Three different atoms in a one-dimensional trap

Atoms A, B and C of masses 4, 2 and 3 move on a continuous line, each in a harmonic trap with ħ = ω = 1. Pairs repel by gδ(x − x′), with g(AB) = 0, g(AC) = 5 and g(BC) = 10. E is the lowest level of odd parity of the internal motion, without the centre of mass's ½.

Bounds are rounded outwards (lower ones down, upper ones up). Gaps come from the printed numbers.

In mass-scaled coordinates this is a plane oscillator, where a pair of reduced mass μ makes a δ line of strength γ = g√μ: 5√(12/7) = 6.5465 for AC and 10√(6/5) = 10.954 for BC. Each ordering fills a wedge of angle φ, with cos²φ = (4/3) × (12/7)/4² = 1/7 (67.792°) for BAC, cos²φ = (4/3) × (6/5)/2² = 2/5 (50.768°) for ABC and cos²φ = (12/7) × (6/5)/3² = 8/35 (61.439°) for ACB. Free levels are 2, 2, 4, 4, 4, 4, 6, 6, …, and hard cores on all three pairs give 1 + 180°/67.792° in BAC, so 2 ≤ E ≤ 3.656.

In the free states with (1, 0) and (0, 1) quanta along and across AB, √π V = 6.5465 × [[1/7, 0.3499], [0.3499, 6/7]] + 10.954 × [[2/5, −0.4899], [−0.4899, 3/5]] ≈ [[5.317, −3.076], [−3.076, 12.184]], with eigenvalues 4.141 and 13.360, so first order estimates 2 + 4.141/√π = 4.336, beyond even the hard-core value.

Weinstein weakens each line by letting it act on only n Hermite modes. With G their free resolvent, each negative eigenvalue of 1/γ + G(ε) is a level lifted above ε. Take ε = 2.42 and the mode x exp(−x²/2), which leaves 0.92 for the motion across. On one line G = Γ(−0.21)/2Γ(0.29) = −0.90292. Between lines whose directions differ by θ, √π G = Σⱼ C(2j, j) 4⁻ʲ cos²ʲ⁻¹θ (cos²θ − 2j sin²θ)/(2j + 2 − ε):
AC and BC, θ = 180° − 61.439°: −√(8/35) × [−1/0.42 − (23/35)/1.58 − (12/49)/3.58 − (88/1225)/5.58 − 0.0194/7.58 + …], so the whole series gives G = 0.77720.
On AC and BC, 1/γ + G = [[0.15275 − 0.90292, 0.77720], [0.77720, 0.09129 − 0.90292]], with eigenvalues −1.56 and −0.0031. Of two free levels under 2.42, none can stay, so E ≥ 2.42. At 2.47, [[−0.600, 0.713], [0.713, −0.661]] lifts one of two, too few.

Rayleigh–Ritz with polynomials in each wedge's polar coordinates gives upper bounds. Gaps are relative to the shift from 2, about 0.433.
n | trial functions | lower | upper | gap | time
1 | 6 | 2.42 | 2.54 | 28% | 60 ms
2 | 18 | 2.4305 | 2.4373 | 1.6% | 60 ms
4 | 60 | 2.43264 | 2.43348 | 0.19% | 60 ms
8 | 126 | 2.43316 | 2.43336 | 0.046% | 60 ms
16 | 270 | 2.433300 | 2.433344 | 0.010% | 0.12 s
32 | 432 | 2.433332 | 2.433344 | 0.0028% | 0.38 s
So 2.433332 ≤ E ≤ 2.433344. Eight modes give 2.000 without AC (whose trial ⟨V⟩ is 0.046) and 2.000 without BC (whose trial ⟨V⟩ is 0.026).

The same methods enclose the other low levels of this symmetry.
level | free | bounds (lower at n = 8) | all cores hard
second | 2 | [3.639362, 3.639457] | 1 + 180°/61.439° ≈ 3.930 in ACB
third | 4 | [4.006649, 4.006651] | 1 + 180°/50.768° ≈ 4.546 in ABC
fourth | 4 | [4.41252, 4.41303] | 3 + 180°/67.792° ≈ 5.655 in BAC
fifth | 4 | [5.400180, 5.400183] | 3 + 180°/61.439° ≈ 5.930 in ACB
sixth | 4 | [5.58363, 5.58407] | 1 + 360°/67.792° ≈ 6.310 in BAC

Scaling all couplings:
g(AC), g(BC) | lower at n = 16 | upper
0.5, 1 | 2.1665652 | 2.1665659
2.5, 5 | 2.370655 | 2.370673
10, 20 | 2.472274 | 2.472355
50, 100 | 2.50823 | 2.50840